Quenched free energy of a disordered gas of trimers on a chain

Rods cover three consecutive sites of an infinite chain without overlapping. A step adds a site, with weight u if a rod starts there or v if it is empty. Steps are independently of type A with (u, v) = (6, 2), B with (u, v) = (2, 1) or C with (u, v) = (4, 4), with probabilities 1/2, 1/4 and 1/4. Bound γ = lim ⟨ln Z⟩/N = −βf per step.

Bounds are rounded outwards (lower ones down, upper ones up), and the gaps between them come from the printed numbers.

The state is how many further sites are already covered, 0, 1 or 2. From the old state (row) to the new (column), the transfer matrices are A = [2 0 6; 1 0 0; 0 1 0], B = [1 0 2; 1 0 0; 0 1 0] and C = [4 0 4; 1 0 0; 0 1 0].

By Jensen, averaging Z itself bounds γ from above: (1/2)A + (1/4)B + (1/4)C = [9 0 18; 4 0 0; 0 4 0]/4 has the characteristic polynomial 4λ³ − 9λ² − 18 and top eigenvalue 2.81705, so γ ≤ 1.0357. Multiplying each type's matrix by some c > 0 only adds ⟨ln c⟩ to γ, but can improve this annealed bound (Morita). Annealing shifts the types' frequencies to 0.492, 0.151 and 0.357, and c = (7, 11, 5) counters that. It gives [59 0 126; 30 0 0; 0 30 0]/4, with eigenvalue 19.4390, and subtracting (1/2) ln 7 + (1/4) ln 11 + (1/4) ln 5 leaves γ ≤ 0.9925. Such weights on runs of 2 and 3 steps give 0.9919 and 0.99167. From below, ln Z is convex in the entries' logarithms, so each entry may be replaced by its geometric mean: [2 0 4.1195; 1 0 0; 0 1 0] has eigenvalue 2.6064, and γ ≥ 0.9579.

End the product of matrices with the column e = (3, 1, 1), which doesn't change γ. A step M after the k steps W multiplies Z by a weighted mean of the ratios of WMe's components to We's, whatever came earlier. So the mean logarithms of the least and greatest ratio bound γ.
k = 0: Ae = (12, 3, 1): 1 to 4; Be = (5, 3, 1): 1 to 3; Ce = (16, 3, 1): 1 to 16/3. So ln 1 ≤ γ ≤ (1/2) ln 4 + (1/4) ln 3 + (1/4) ln(16/3), or 0.000 ≤ γ ≤ 1.387.
k = 1: AAe = (30, 12, 3): 5/2 to 4; ABe = (16, 5, 3): 4/3 to 3; ACe = (38, 16, 3): 3 to 16/3; BAe = (14, 12, 3): 14/5 to 4; BBe = (7, 5, 3): 7/5 to 3; BCe = (18, 16, 3): 3 to 16/3; CAe = (52, 12, 3): 3 to 4; CBe = (24, 5, 3): 3/2 to 3; CCe = (68, 16, 3): 3 to 16/3. So 0.852 ≤ γ ≤ 1.387.
k = 2: AAAe = (78, 30, 12): 5/2 to 4; AABe = (50, 16, 5): 4/3 to 5/3; AACe = (94, 38, 16): 47/15 to 16/3; ABAe = (46, 14, 12): 14/5 to 4; ABBe = (32, 7, 5): 7/5 to 2; ABCe = (54, 18, 16): 27/8 to 16/3; ACAe = (122, 52, 12): 61/19 to 4; ACBe = (66, 24, 5): 3/2 to 33/19; ACCe = (154, 68, 16): 77/19 to 16/3; BAAe = (36, 30, 12): 5/2 to 4; BABe = (22, 16, 5): 4/3 to 5/3; BACe = (44, 38, 16): 22/7 to 16/3; BBAe = (20, 14, 12): 14/5 to 4; BBBe = (13, 7, 5): 7/5 to 13/7; BBCe = (24, 18, 16): 24/7 to 16/3; BCAe = (58, 52, 12): 29/9 to 4; BCBe = (30, 24, 5): 3/2 to 5/3; BCCe = (74, 68, 16): 37/9 to 16/3; CAAe = (132, 30, 12): 5/2 to 4; CABe = (76, 16, 5): 4/3 to 5/3; CACe = (164, 38, 16): 41/13 to 16/3; CBAe = (68, 14, 12): 14/5 to 4; CBBe = (40, 7, 5): 7/5 to 5/3; CBCe = (84, 18, 16): 7/2 to 16/3; CCAe = (220, 52, 12): 55/17 to 4; CCBe = (108, 24, 5): 3/2 to 5/3; CCCe = (284, 68, 16): 71/17 to 16/3. So 0.894 ≤ γ ≤ 1.249.

Gaps are relative to the plain annealed bound's excess over the last row's midpoint, 0.0444.
k | sequences | γ ≥ | γ ≤ | gap | time
2 | 27 | 0.894 | 1.249 | 800% | <0.01 s
3 | 81 | 0.894 | 1.028 | 302% | <0.01 s
4 | 243 | 0.939 | 1.028 | 200% | <0.01 s
5 | 729 | 0.980 | 1.025 | 101% | <0.01 s
6 | 2,187 | 0.980 | 0.999 | 43% | 0.01 s
7 | 6,561 | 0.983 | 0.995 | 27% | 0.04 s
8 | 19,683 | 0.9904 | 0.9946 | 9.5% | 0.1 s
10 | 177,147 | 0.9907 | 0.9919 | 2.7% | 1 s

The periodic chain ABCA = [32 8 84; 10 4 24; 8 4 24] grows at 1.0133 per step, above γ. Long pure stretches, with eigenvalues 2.7777, 1.6956 and 4.2242, give 1.0030, above γ.